Ground state of a quantum graph with one independent loop and five Dirichlet ends

The wires are AB, AC, AD, CE, CF, FG, FH, FI, GJ, JK, JL, KL, GO, IO, IO, KO, LO of length 1. On each, the Hamiltonian is −d²/dx². At an end marked O, ψ = 0. At the vertices A to L, ψ is continuous and its outgoing slopes add up to zero. Bound the lowest level λ₁.

Bounds are rounded outwards (lower ones down, upper ones up), and the tabulated energies are rounded up. Gaps come from the printed bounds.

The total length is 17, and cutting AB, AC, AD, CE, CF or FH would isolate a part from O, so rearrangement onto an interval with one free end gives λ₁ ≥ π²/1156 ≥ 0.00853.

The torsion function w solves −w″ = 1. Its vertex values, named after the vertices, obey Σ(own − neighbour's)/ℓ = Σℓ/2, summed over a vertex's wires, of lengths ℓ:

6A − 2B − 2C − 2D = 3
−2A + 2B = 1
−2A + 6C − 2E − 2F = 3
−2A + 2D = 1
−2C + 2E = 1
−C + 4F − G − H − I = 2
−2F + 6G − 2J = 3
−2F + 2H = 1
−2F + 6I = 3
−2G + 6J − 2K − 2L = 3
−2J + 6K − 2L = 3
−2J − 2K + 6L = 3

So (A, B, C, D, E, F, G, H, I, J, K, L) = (1054, 1092, 864, 1092, 902, 522, 300, 560, 212, 264, 189, 189)/76.

wire | ℓ | w, with x from the first end | maximum | ∫w | ∫w²
AB | 1 | 527/38 + x − x²/2 | 273/19 at B | 14.202 | 201.71
AC | 1 | 527/38 − 2x − x²/2 | 527/38 at A | 12.702 | 161.86
AD | 1 | 527/38 + x − x²/2 | 273/19 at D | 14.202 | 201.71
CE | 1 | 216/19 + x − x²/2 | 451/38 at E | 11.702 | 136.95
CF | 1 | 216/19 − 4x − x²/2 | 216/19 at C | 9.202 | 86.36
FG | 1 | 261/38 − 46x/19 − x²/2 | 261/38 at F | 5.491 | 30.87
FH | 1 | 261/38 + x − x²/2 | 140/19 at H | 7.202 | 51.89
FI | 1 | 261/38 − 68x/19 − x²/2 | 261/38 at F | 4.912 | 25.52
GJ | 1 | 75/19 + x/38 − x²/2 | 3.948 at x = 1/38 | 3.794 | 14.41
JK | 1 | 66/19 − 37x/76 − x²/2 | 66/19 at J | 3.064 | 9.47
JL | 1 | 66/19 − 37x/76 − x²/2 | 66/19 at J | 3.064 | 9.47
KL | 1 | 189/76 + x/2 − x²/2 | 2.612 at x = 1/2 | 2.570 | 6.61
GO | 1 | 75/19 − 131x/38 − x²/2 | 75/19 at G | 2.057 | 5.53
IO | 1 | 53/19 − 87x/38 − x²/2 | 53/19 at I | 1.478 | 2.83
IO | 1 | 53/19 − 87x/38 − x²/2 | 53/19 at I | 1.478 | 2.83
KO | 1 | 189/76 − 151x/76 − x²/2 | 2.487 at K | 1.327 | 2.28
LO | 1 | 189/76 − 151x/76 − x²/2 | 2.487 at L | 1.327 | 2.28

For a positive function, the least value of −w″/w is a lower bound (Barta), so λ₁ ≥ 1/max w ≥ 0.06959. As a trial state, w gives λ₁ ≤ ∫w/∫w² ≈ 99.77/952.6, at most 0.1048.

A bound on λ₂ comes from the trace of the Green function. Between vertices it is the inverse R of the conductance matrix, and 152R has the lower triangle

A: 424
B: 424 576
C: 272 272 272
D: 424 424 272 576
E: 272 272 272 272 424
F: 120 120 120 120 120 120
G: 48 48 48 48 48 48 80
H: 120 120 120 120 120 120 48 272
I: 40 40 40 40 40 40 16 40 64
J: 24 24 24 24 24 24 40 24 8 96
K: 12 12 12 12 12 12 20 12 4 48 81
L: 12 12 12 12 12 12 20 12 4 48 43 81

Setting ψ = 0 at all vertices lowers no level, and reduces Σ1/λₙ by T = Σℓ(Rᵤᵤ + Rᵤᵥ + Rᵥᵥ)/3 = (1424 + 968 + 1424 + 968 + 512 + 248 + 512 + 224 + 216 + 225 + 225 + 205 + 80 + 64 + 64 + 81 + 81)/456 = 2507/152. It leaves the lowest levels π² and π². So 1/λ₁ ≤ T + 1/π², or λ₁ ≥ 0.06026, and 1/λ₂ ≤ T + 2/π² − 1/0.1048, or λ₂ ≥ 0.139.

The energy of w is 99.77/952.6 ≈ 0.1047, and its variance is 17/952.6 − 0.1047² ≈ 0.00688. Temple's bound is 0.1047 − 0.00688/(0.139 − 0.1047), which leaves nothing. Each further step solves −v″ = w and replaces w by v. The table gives its energy and variance, and Temple's bound both with λ₂ ≥ 0.139 and with λ₂ ≥ 0.492, which an exact count of levels proves.

step | upper | variance | lower, with 0.139 | with 0.492 | smaller gap/upper | time so far
1 | 0.10474 | 0.00688 | no bound | 0.0869 | 17% | <1 ms
2 | 0.09361 | 0.000162 | 0.09004 | 0.09320 | 0.44% | 2 ms
3 | 0.093223 | 5.7×10⁻⁶ | 0.093098 | 0.093208 | 0.016% | 4 ms
4 | 0.093208745 | 2.024×10⁻⁷ | 0.09320432 | 0.09320823 | 0.00055% | 7 ms